Three lower bounds compared for a particle on the 4-sphere

(a) A particle on the unit 4-sphere has H = −∇² + V with V = 4 cos²θ + cos⁴θ (ħ²/2m = 1), where θ is the angle from a pole. E₀ is its lowest energy. Bound E₀ by a solvable potential, by a factorization and by Temple's inequality.
(b) As in (a), with V = 16 cos²θ + cos⁴θ.

Bounds are rounded outwards (lower ones down, upper ones up), and energy variances are rounded up. Gaps, percentages and ratios of misses come from the rounded numbers as printed.

(a) The ground state has no node, so work among functions of θ alone. Here ∇²ψ = ψ″ + 3ψ′ cot θ, with weight sin³θ. With c = cos θ ∈ [−1, 1], V = c⁴ + 4c².

Without V, level n is n(n + 3). Since
  V = c⁴ + 4c² ≥ 0
min–max gives E₀ ≥ 0.

For real W(θ), integrating ‖ψ′ + Wψ‖² by parts gives H = A†A + U, with A = d/dθ + W and U = V + div W − W², where div W = W′ + 3W cot θ. As A†A ≥ 0, E₀ ≥ inf U, and a number lies under U if the difference can be written with no negative term. With W = ac sin θ, U = (a² + 1)c⁴ + (−a² + 5a + 4)c² − a, and inf U is largest near a = −0.780. For W = −(3c/4) sin θ,
  div W = 3/4 − 15c²/4 and W² = 9c²/16 − 9c⁴/16
  U = 25c⁴/16 − 5c²/16 + 3/4
  U − 47/64 = 25c⁴/16 − 5c²/16 + 1/64 = (25/16)(c² − 1/10)² ≥ 0
so E₀ ≥ 47/64 > 0.73437.

Let E₁ be the next level in this sector. Without V, level n is n(n + 3). Since
  V = c⁴ + 4c² ≥ 0
min–max gives E₁ ≥ 4. If E₁ ≥ ρ, then (H − E₀)(H − ρ) ≥ 0, so a state of mean energy η < ρ and variance σ² gives Temple's bounds η − σ²/(ρ − η) ≤ E₀ ≤ η.

For ψ = 1 − 3c²/8, (H − 1)ψ = −3c⁶/8 − c⁴/2 + 5c²/8 − 1/4. Averaging over the normalized measure, ⟨cⁿ⁺²⟩/⟨cⁿ⟩ = (n + 1)/(n + 5) and odd moments vanish, so ⟨c²⟩ = 1/5, ⟨c⁴⟩ = 3/35, ⟨c⁶⟩ = 1/21, ⟨c⁸⟩ = 1/33, ⟨c¹⁰⟩ = 3/143 and ⟨c¹²⟩ = 1/65. Then
  ‖ψ‖² = ⟨9c⁴/64 − 3c²/4 + 1⟩ = 27/2240 − 3/20 + 1 = 1931/2240
  (ψ, (H − 1)ψ) = ⟨9c⁸/64 − 3c⁶/16 − 47c⁴/64 + 23c²/32 − 1/4⟩ = 3/704 − 1/112 − 141/2240 + 23/160 − 1/4 = −153/880
  ‖(H − 1)ψ‖² = ⟨9c¹²/64 + 3c¹⁰/8 − 7c⁸/32 − 7c⁶/16 + 41c⁴/64 − 5c²/16 + 1/16⟩ = 9/4160 + 9/1144 − 7/1056 − 1/48 + 123/2240 − 1/16 + 1/16 = 2251/60060
so η = 1 + (−153/880)/(1931/2240) = 16957/21241 and σ² = (2251/60060)/(1931/2240) − (4284/21241)² < 0.0028. Thus E₀ ≥ 16957/21241 − 0.0028/(4 − 16957/21241) > 0.79744.

So 0.79744 ≤ E₀ ≤ 0.79832, a gap of 0.11% of the zero-point energy. Numerically (uncertified) E₀ ≈ 0.798210. On the same scale the lower bounds 0.00000, 0.73437 and 0.79744 miss it by 100%, 8.0% and 0.096%, and the upper by 0.014%. Here Temple's inequality comes 0.06384/0.00077 ≈ 83 times closer than the factorization.

(b) With c = cos θ ∈ [−1, 1], V = c⁴ + 16c².

Without V, level n is n(n + 3). Since
  V = c⁴ + 16c² ≥ 0
min–max gives E₀ ≥ 0.

With W = (bc³ + ac) sin θ, U = b²c⁸ + (2ab − b²)c⁶ + (a² − 2ab + 7b + 1)c⁴ + (−a² + 5a − 3b + 16)c² − a, and inf U is largest near a = −2.42 and b = −0.730. For W = (−3c³/4 − 29c/12) sin θ,
  div W = −21c⁴/4 − 59c²/6 + 29/12 and W² = −9c⁸/16 − 49c⁶/16 − 319c⁴/144 + 841c²/144
  U = 9c⁸/16 + 49c⁶/16 − 293c⁴/144 + 47c²/144 + 29/12
  U − 29/12 = 9c⁸/16 + 49c⁶/16 − 293c⁴/144 + 47c²/144 = c²(c² − 1/3)²(9c²/16 + 29/12) + (49/48)c²(c² − 5/21)² ≥ 0
so E₀ ≥ 29/12 > 2.416.

Without V, level n is n(n + 3). Since
  V = c⁴ + 16c² ≥ 0
min–max gives E₁ ≥ 4.

For ψ = 1 − 5c²/6, (H − 2)ψ = −5c⁶/6 − 37c⁴/3 + 28c²/3 − 1/3. Averaging over the normalized measure, ⟨cⁿ⁺²⟩/⟨cⁿ⟩ = (n + 1)/(n + 5) and odd moments vanish, so ⟨c²⟩ = 1/5, ⟨c⁴⟩ = 3/35, ⟨c⁶⟩ = 1/21, ⟨c⁸⟩ = 1/33, ⟨c¹⁰⟩ = 3/143 and ⟨c¹²⟩ = 1/65. Then
  ‖ψ‖² = ⟨25c⁴/36 − 5c²/3 + 1⟩ = 5/84 − 1/3 + 1 = 61/84
  (ψ, (H − 2)ψ) = ⟨25c⁸/36 + 85c⁶/9 − 181c⁴/9 + 173c²/18 − 1/3⟩ = 25/1188 + 85/189 − 181/105 + 173/90 − 1/3 = 133/396
  ‖(H − 2)ψ‖² = ⟨25c¹²/36 + 185c¹⁰/9 + 1229c⁸/9 − 689c⁶/3 + 286c⁴/3 − 56c²/9 + 1/9⟩ = 5/468 + 185/429 + 1229/297 − 689/63 + 286/35 − 56/45 + 1/9 = 28339/41580
so η = 2 + (133/396)/(61/84) = 4957/2013 and σ² = (28339/41580)/(61/84) − (931/2013)² < 0.725. Thus E₀ ≥ 4957/2013 − 0.725/(4 − 4957/2013) > 1.990.

So 2.416 ≤ E₀ ≤ 2.463, a gap of 1.9% of the zero-point energy. Numerically (uncertified) E₀ ≈ 2.4340. On the same scale the lower bounds 0.000, 2.416 and 1.990 miss it by 100%, 0.74% and 18%, and the upper by 1.2%. Here the factorization comes 0.444/0.018 ≈ 25 times closer than Temple's inequality.